A moment hierarchy for Fe₁₂Mn₆ as a gyroelongated triangular bicupola

Sites 1, 3, 5, 8, 10, 12 are Mn²⁺ (s = 5/2); sites 2, 4, 6, 7, 9, 11, 13…18 are Fe³⁺ (s = 5/2). H = Σ J Sᵢ·Sⱼ over 42 bonds (model values, cm⁻¹):
J = 20 on the path 1–2–…–12, 1–6, 1–7, 1–13, 2–8, 2–9, 3–9, 3–14, 4–10, 4–11, 5–11, 5–15, 6–12, 7–12, 8–16, 10–17, 12–18, 13–14, 13–15, 14–15, 16–17, 16–18, 17–18
J = 10 on 2–13, 4–14, 6–15, 7–16, 9–17, 11–18
J = 4 on 1–8, 3–10, 5–12
It has 1.0×10¹⁴ states and 6 site symmetries. Enclose its ground-state energy E₀.

Bounds are rounded outwards (lower ones down, upper ones up). Gaps and percentages come from the printed bounds.

Luttinger–Tisza. As a matrix, J + diag(μ) ⪰ 0 for μ = 61.2 on {1,3,5,8,10,12}, 36.3 on {2,4,6,7,9,11} and 34.1 on {13…18}. Then H + ½Σ μSᵢ² is a sum of squares, and E₀ ≥ −½Σ μ s(s+1) = −½(6×61.2×8.75 + 6×36.3×8.75 + 6×34.1×8.75) ≥ −3454.5. With s² instead, unentangled states have ⟨H⟩ ≥ −2467.5.

Or split H into solvable pieces and their symmetry images, and add up the minima. S(A) sums the spins on the sites A:
  8 S₁·S(2,6,7,13) ≥ −8×(5/2)×(10 + 1) = −220 [6 images]
  2 S₁·S(6,13) ≥ −2×(5/2)×(5 + 1) = −30; likewise S₃·S(2,14), S₅·S(4,15), S₈·S(9,16), S₁₀·S(11,17) and S₁₂·S(7,18)
  S(1,2,8)² ≥ (1/2)×(3/2) = 0.75; likewise S(1,7,8)², S(3,4,10)², S(3,9,10)², S(5,6,12)² and S(5,11,12)²
  5 S(1,2,13)² ≥ 5×(1/2)×(3/2) = 3.75; likewise S(3,4,14)², S(5,6,15)², S(7,8,16)², S(9,10,17)² and S(11,12,18)²
  5 S(1,6,7)² ≥ 5×(1/2)×(3/2) = 3.75; likewise S(2,3,9)², S(2,8,9)², S(4,5,11)², S(4,10,11)² and S(6,7,12)²
  10 S(13,14,15)² ≥ 10×(1/2)×(3/2) = 7.5; likewise S(16,17,18)²
Pairs in several pieces get their full J: 10 + 8 + 2 = 20 on 1–2, 1–6, 1–7, 1–13; 2×2 = 4 on 1–8; 2×10 = 20 on 2–9 (and pairs equivalent by symmetry). Subtract the squares' s(s+1) terms, 258×8.75 = 2257.5. So E₀ ≥ −6×220 − 6×30 + 6×0.75 + 6×3.75 + 6×3.75 + 2×7.5 − 2257.5 = −3693. Luttinger–Tisza's optimum would make 10 S(13,14,15)² ≈ 6.99, below its minimum.

Matrix-product states of spin 2 keeping 10, 30, 100 and 300 multiplets (110 s) certify E₀ ≤ −2668.0, −2743.2, −2787.2 and −2808.7. From below, minimize ⟨H⟩ over moments that obey ⟨O†O⟩ ≥ 0 for O in a growing span of operators, and two commutator conditions that any ground state meets. Quadratics are Sᵢ·Sⱼ, Sᵢ×Sⱼ and the symmetric traceless tensors SᵢᵃSⱼᵇ (also with i = j). Gaps are relative to the best trial energy, −2808.7:
  the identity and the 18 spins, which is Luttinger–Tisza with the best μ (30 moments, <0.1 s): E₀ ≥ −3453.8, gap 23%
  + quadratics on the 42 bonds (557 moments, 0.5 s): E₀ ≥ −2928.5, gap 4.3%
  + quadratics on 108 pairs within distance 2 (1888 moments, 8 s): E₀ ≥ −2900.3, gap 3.3%
  + quadratics on all 153 pairs (2052 moments, 12 s): E₀ ≥ −2890.5, gap 2.9%
  + ⟨[H, Sᵢ·Sⱼ×Sₖ]⟩ = 0 (2052 moments, 9 s): E₀ ≥ −2886.9, gap 2.8%
  + ⟨[O†, [H, O]]⟩ ≥ 0 (2052 moments, 42 s): E₀ ≥ −2879.1, gap 2.5%
So −159.95 ≤ E₀/18 ≤ −156.03. Entanglement gains at least −2467.5 + 2808.7 = 341.2 cm⁻¹, and the enclosure's width, 70.4, is 21% of that.

The quadratics gain 563.3 in reaching −2890.5. That bound falls to −2961.0 (13% of the gain lost) without Sᵢ·Sⱼ, falls to −3344.9 (81% of the gain lost) without Sᵢ×Sⱼ and falls to −2891.3 (under 1% of the gain lost) without the tensors.

Uncertified mean ⟨Sᵢ·Sⱼ⟩ in the last relaxation (trial state in brackets), for 51 of the 153 pairs:
  distance 1: −4.75 (−4.73) on 6 pairs like 1–2, −6.22 (−6.35) on 6 pairs like 1–6, −6.30 (−6.52) on 6 pairs like 1–7, 2.54 (2.81) on 3 pairs like 1–8, −4.44 (−4.29) on 6 pairs like 1–13, 3.95 (4.86) on 3 pairs like 2–9, −1.16 (−0.86) on 6 pairs like 2–13
  distance 2: 2.15 (2.40) on 6 pairs like 1–3
  distance 3: −1.34 (−1.83) on 6 pairs like 1–4
  distance 4: 3.47 (3.57) on 3 pairs like 13–18
The pieces' gap of 31% arises as the trial state's unrounded correlations give 8 S₁·S(2,6,7,13) ≈ −175 against −220, 2 S₁·S(6,13) ≈ −21.3 against −30, S(1,2,8)² ≈ 9.4 against 0.75, 5 S(1,2,13)² ≈ 33 against 3.75, 5 S(1,6,7)² ≈ 51 against 3.75 and 10 S(13,14,15)² ≈ 34 against 7.5.

With ⟨H⟩ at most the trial energy, quadratics and commutators certify that in any ground state ⟨Sᵢ·Sⱼ⟩, averaged over the 3 pairs like 2–9, is in [−2.61, 6.16], which leaves its sign open. Likewise S(S+1) ≤ 36.2, so the total spin is at most 5.